The 0–0 Franck–Condon factor for ³⁵Cl¹⁶O⁻ → ³⁵Cl¹⁶O

In the photodetachment of ³⁵Cl¹⁶O⁻, each electronic state has a vibrational Hamiltonian H = −B d²/dρ² + V on ρ = r/rₑ > 0, where r is the bond length and z = 1 − 1/ρ. In cm⁻¹, for the reduced mass 10.975 u, without rotation or electron spin:

³⁵Cl¹⁶O⁻ (¹Σ⁺): rₑ = 1.697 Å, B = 0.5334, V = 199900z² − 222000z³ + 8000z⁴ − 278000z⁵ + 2600000z⁶, fitted to CCSD(T)/def2-TZVPPD energies from 1.46 to 2.11 Å.
³⁵Cl¹⁶O (²Π): rₑ = 1.583 Å, B = 0.613, V = 290700z² − 343000z³ − 264000z⁴ − 814000z⁵ + 7500000z⁶, fitted to CCSD(T)/def2-TZVPP energies from 1.37 to 1.93 Å.

Outside those ranges each V is only made to keep a single well. These rounded numbers define the problem. Use energy bounds to enclose q, the squared overlap in r of the two exact ground states. All claims are about this model, not about experiment.

Bounds, including any figure marked "at least", are rounded outwards (lower ones down, upper ones up), with Eckart's ε − L and α rounded up, and β − L down. Percentages, ratios and ⟨V⟩ (as ε less the kinetic energy) come from the printed numbers, but ε − L for several functions does not.

If a trial state has energy ε, and L ≤ E₀ and ε < β ≤ E₁, then Eckart's inequality limits its angle α from the ground state: sin²α ≤ (ε − L)/(β − L), in radians. A better L is Temple's, ε − σ²/(β − ε), where σ² is the energy variance. Kratzer's potential D(z − η)² supplies a first L, and β, through its levels D(1 − η)²(1 − g/n²), with g = D/B and n = v + ½ + √(g + ¼).

For ³⁵Cl¹⁶O⁻, V ≥ 147850(z − 0.00032)² − 0.06 (g = 277180) gives L = 280.3, and V ≥ 148000(z − 0.0009)² − 1 gives β = 836.9. The state ρ^611.84 exp(−610ρ) has kinetic energy 0.5334·610²/1222.68 = 162.330 and ⟨V⟩ ≈ 163.310, so ε ≤ 325.640. Then sin²α ≤ 45.4/556.6, and α ≤ 0.290. Its energy variance is 166.7, so Temple's bound is L = 325.313, which gives sin²α ≤ 0.327/511.5 and α ≤ 0.0253. On a grid, uncertified, α = 0.0066.

For ³⁵Cl¹⁶O, V ≥ 202700(z − 0.0004)² − 0.11 (g = 330670) gives L = 351.8, and V ≥ 203000(z − 0.001)² − 1 gives β = 1051.1. The state ρ^686.9 exp(−685ρ) has kinetic energy 0.613·685²/1372.8 = 209.524 and ⟨V⟩ ≈ 211.082, so ε ≤ 420.606. Then sin²α ≤ 68.9/699.3, and α ≤ 0.320. Its energy variance is 282.2, so Temple's bound is L = 420.158, which gives sin²α ≤ 0.448/630.9 and α ≤ 0.0267. On a grid, uncertified, α = 0.0067.

In r the trial states decay as exp(−359.45787r) and exp(−432.72268r), and peak at 1.7021 and 1.5874 Å. With I(n, k) = Γ(n)/kⁿ their overlap is

I(1299.74, 792.18055)/√(I(1224.68, 718.91574)·I(1374.8, 865.44536)) ≈ 0.45378 ≈ cos 1.09979.

Angles between states obey the triangle inequality, so with Temple's bounds the exact states are 1.09979 ± 0.052 apart, and 0.165 ≤ q ≤ 0.250. The table's later rows mix in neighbouring powers of ρ, equally on both sides, and θ is the angle between the two trial states.

functions | L from | ε − L of ³⁵Cl¹⁶O⁻ | α of ³⁵Cl¹⁶O⁻ | ε − L of ³⁵Cl¹⁶O | α of ³⁵Cl¹⁶O | θ | q | width/0.206717 | time
1 | Kratzer | 45.4 | 0.290 | 68.9 | 0.320 | 1.0998 | [0.00, 0.78] | 377% | –
1 | Temple | 0.327 | 0.0253 | 0.448 | 0.0267 | 1.09979 | [0.165, 0.250] | 41% | 8 ms
3 | Temple | 0.324 | 0.0252 | 0.446 | 0.0266 | 1.10010 | [0.165, 0.250] | 41% | 7 ms
5 | Temple | 0.000228 | 0.000668 | 0.000304 | 0.000695 | 1.098864 | [0.2055, 0.2078] | 1.1% | 10 ms
7 | Temple | 1.87×10⁻⁶ | 6.05×10⁻⁵ | 1.08×10⁻⁵ | 0.000131 | 1.0988392 | [0.20653, 0.20685] | 0.15% | 20 ms
9 | Temple | 1.38×10⁻⁷ | 1.65×10⁻⁵ | 1.73×10⁻⁷ | 1.66×10⁻⁵ | 1.09883750 | [0.206663, 0.206717] | 0.026% | 50 ms

Three functions gain almost nothing over one. From 1 to 9 functions the sum of Temple's two gaps shrinks 2500000-fold, but that of the angles, which go as their square roots, only 1600-fold. In the last row ³⁵Cl¹⁶O contributes 50% of the total. Harmonic states exp(−a(r − rₑ)²/2), with a₁ = 212.577 and a₂ = 274.809 Å⁻² and centres 0.114 Å apart, would give q = [2√(a₁a₂)/(a₁ + a₂)]·exp(−0.114²a₁a₂/(a₁ + a₂)) ≈ 0.20890, too high by at least 0.0021. In the Franck–Condon approximation, at least 79.3% of the transitions leave ³⁵Cl¹⁶O vibrationally excited. The nine functions put the zero-point energies in [325.55580, 325.55581] and [420.49421, 420.49422], so it changes by an amount in [94.93840, 94.93842] cm⁻¹.

Gaps and ratios use the printed bounds unless stated. Intermediate decimals and uncertified values are each rounded from full precision.